The ⁷F terms of g¹² with a reversed quadrupole force: a test of Hund's second rule by pair counting

Twelve electrons occupy the 18 states of one l = 4 shell, without spin–orbit coupling. With n_λ the number of pairs of orbital angular momentum λ,
H = 79 n₀ − 100 n₁ − 46 n₂ − 53 n₃ + 23 n₄ + 31 n₅ + 72 n₆ − 2 n₇ − 38 n₈,
scaled and rounded from Coulomb repulsion on a sphere's surface, with the monopole part dropped and the quadrupole part reversed. Bound E, the lowest of the two ⁷F terms, and compare it with the term that Hund's rules pick.

Bounds are rounded outwards (lower ones down, upper ones up), the certificate's collected terms down, and the distance to Hund's term down. Gaps and percentages come from the printed numbers.

Hund's term ⁷M occurs once and contains the determinant with m = 4, …, −4 up and m = 4, 3, 2 down. That has n₀ = 1/3, n₁ = 4, n₂ = 5/3, n₃ = 28/3, n₄ = 3, n₅ = 599/39, n₆ = 13/3, n₇ = 290/13 and n₈ = 17/3, so E(⁷M) ≈ −347.82.

Minimizing ⟨H⟩ over mean n_λ ≥ 0, under conditions that every state obeys, bounds E from below. Of the 66 pairs, spin 3 makes Y = n₁ + n₃ + n₅ + n₇ = S(S + 1)/2 + 3·12·10/8 = 51 triplets. L = 3 fixes X = 2 n₁ + 6 n₂ + 12 n₃ + 20 n₄ + 30 n₅ + 42 n₆ + 56 n₇ + 72 n₈ at 12 + 12·10·20 = 2412. So E ≥ −3437.8, at n₁ = 254/9, n₇ = 205/9 and n₈ = 15. The squares of the charge and spin multipoles of rank k ≤ 8 can't be negative: G_k = 12 + 2 Σ R_k n_λ ≥ 0 and G′_k = 36 + 2 (Σ_(λ odd) − 3 Σ_(λ even)) R_k n_λ ≥ 0, with the 6j symbol R_k = 9(−1)^λ{4 4 λ; 4 4 k}. The six holes form pairs too. In a channel of w = 2λ + 1 (singlet) or 3(2λ + 1) (triplet) states, reordering the operators counts h_λ = n_λ + w(1 − 2·12/18) ≥ 0 of them, so n₀ ≥ 1/3, n₁ ≥ 3, n₂ ≥ 5/3, n₃ ≥ 7, n₄ ≥ 3, n₅ ≥ 11, n₆ ≥ 13/3, n₇ ≥ 15 and n₈ ≥ 17/3. With v particles unpaired (the seniority), the quasi-spin Casimir gives n₀ = (12 − v)(8 − v)/36. Only v = 6 occurs here, so n₀ = 1/3.

Each step imposes the violated condition that raises the bound most. Only the closest runners-up are named, and bounds come from the unrounded minima.
1. G₈ = 12 + (24310 n₀ − 19448 n₁ + 12376 n₂ − 6188 n₃ + 2380 n₄ − 680 n₅ + 136 n₆ − 17 n₇ + n₈)/12155 is −33.2 there. Imposing G₈ ≥ 0 gives E ≥ −2220.8, at n₂ ≈ 3.18, n₃ ≈ 29.87, n₇ ≈ 21.13 and n₈ ≈ 11.82. In its place, n₅ ≥ 11 would give −2555.8, G′₃ (which was −50) would give −2653.7 and n₆ ≥ 13/3 would give −2725.2.
2. Imposing n₅ ≥ 11 gives E ≥ −1630.3, at n₂ ≈ 1.66, n₃ ≈ 25.65, n₅ = 11, n₇ ≈ 14.35 and n₈ ≈ 13.34. In its place, n₆ ≥ 13/3 would give −1653.1, n₄ ≥ 3 would give −1948.9 and G′₂ (which was −8.8) would give −2022.9.
3. Imposing n₆ ≥ 13/3 gives E ≥ −1062.5, at n₂ ≈ 0.790, n₃ ≈ 24.00, n₅ = 11, n₆ = 13/3, n₇ ≈ 16.00 and n₈ ≈ 9.88. In its place, G′₂ (which was −16) would give −1269.1.
4. Imposing n₄ ≥ 3 gives E ≥ −788.4, at n₁ ≈ 1.01, n₃ ≈ 20.40, n₄ = 3, n₅ = 11, n₆ = 13/3, n₇ ≈ 18.59 and n₈ = 23/3. In its place, n₀ ≥ 1/3 would give −1032.0.
5. Imposing n₀ ≥ 1/3 gives E ≥ −755.9, at n₀ = 1/3, n₁ ≈ 1.97, n₃ ≈ 18.67, n₄ = 3, n₅ = 11, n₆ = 13/3, n₇ ≈ 19.36 and n₈ = 22/3. In its place, G₄ (which was −11) would give −775.4.
6. G₄ = 12 + (2002 n₀ + 1001 n₁ − 299 n₂ − 949 n₃ − 467 n₄ + 581 n₅ + 721 n₆ − 784 n₇ + 196 n₈)/1001 is −8.68 there. Imposing G₄ ≥ 0 gives E ≥ −745.8, at n₀ = 1/3, n₁ ≈ 6.66, n₂ ≈ 2.57, n₃ ≈ 9.05, n₄ = 3, n₅ = 11, n₆ = 13/3, n₇ ≈ 24.28 and n₈ ≈ 4.76. In its place, n₂ ≥ 5/3 would give −749.4.
7. G₃ = 12 − (770 n₀ + 539 n₁ + 167 n₂ − 191 n₃ − 365 n₄ − 245 n₅ + 119 n₆ + 392 n₇ − 196 n₈)/385 is −8.4 there. Imposing G₃ ≥ 0 gives E ≥ −647.3, at n₀ = 1/3, n₁ ≈ 5.13, n₂ ≈ 1.47, n₃ ≈ 11.47, n₄ = 3, n₅ ≈ 12.90, n₆ = 13/3, n₇ ≈ 21.51 and n₈ ≈ 5.86. In its place, n₈ ≥ 17/3 would give −685.1.
8. Imposing n₂ ≥ 5/3 gives E ≥ −609.3, at n₀ = 1/3, n₁ = 371/75, n₂ = 5/3, n₃ ≈ 11.23, n₄ = 3, n₅ ≈ 13.18, n₆ = 13/3, n₇ = 844/39 and n₈ = 17/3.
Now all 25 hold. For a certificate, subtract the conditions with rounded multipliers, collect terms, and give all 66 pairs the lowest coefficient:
H ≥ H − 198.06 h₆ − 182.5 h₄ − 335.48 h₀ − 23.954 G₄ − 37.036 G₃ − 193.47 h₂ − 153.52 (Y − 51) − 2.344 (X − 2412)
≥ 14591.404 − 230.316 n₀ − 230.312 n₁ − 230.314 n₂ − 230.313 n₃ − 230.317 n₄ − 230.312 n₅ − 230.315 n₆ − 230.314 n₇ − 230.313 n₈
≥ 14591.404 − 66·230.317 ≥ −609.6. The unrounded certificate, which isn't printed, proves the stronger −609.3.

The best ⁷F vector in 7 determinants, with n_λ ≈ 0.33, 4.89, 1.67, 10.41, 3.00, 14.70, 4.33, 21.00, 5.67, gives E ≤ −511.0. Its excess of 98.6 over −609.6 comes from the certificate's terms (multiplier times value in the unrounded state), led by 23.954·2.10 for G₄ (51%) and 37.036·1.29 for G₃ (48%). The other 1% is rounding and smaller terms. The linear program (5 ms) leaves a gap of 60% of 163.1, that vector's distance to ⁷M. For O cubic in the fermion operators, O†O + OO† ≥ 0 has no three-body part. These T1 and T2 conditions (0.1 s) raise the bound to −534.4 (gap 14%).
So −186.6 ≤ E − E(⁷M) ≤ −163.1, with the lower bound from the run with T1 and T2, whose own certificate isn't printed. The trial state proves that ⁷M isn't the ground term.

Lower and upper bounds on the lowest term of each of these types, measured from ⁷M:
term | how many | linear program | + T1, T2 | at most
⁷P | 1 | −284.9 | −207.5 | −54.4
⁷F | 2 | −261.5 | −186.6 | −163.1
⁷G | 1 | −242.7 | −169.2 | −120.2
⁷H | 1 | −219.3 | −147.4 | −95.2
⁷I | 1 | −191.2 | −121.3 | 22.2
⁷K | 1 | −158.4 | −90.8 | −48.5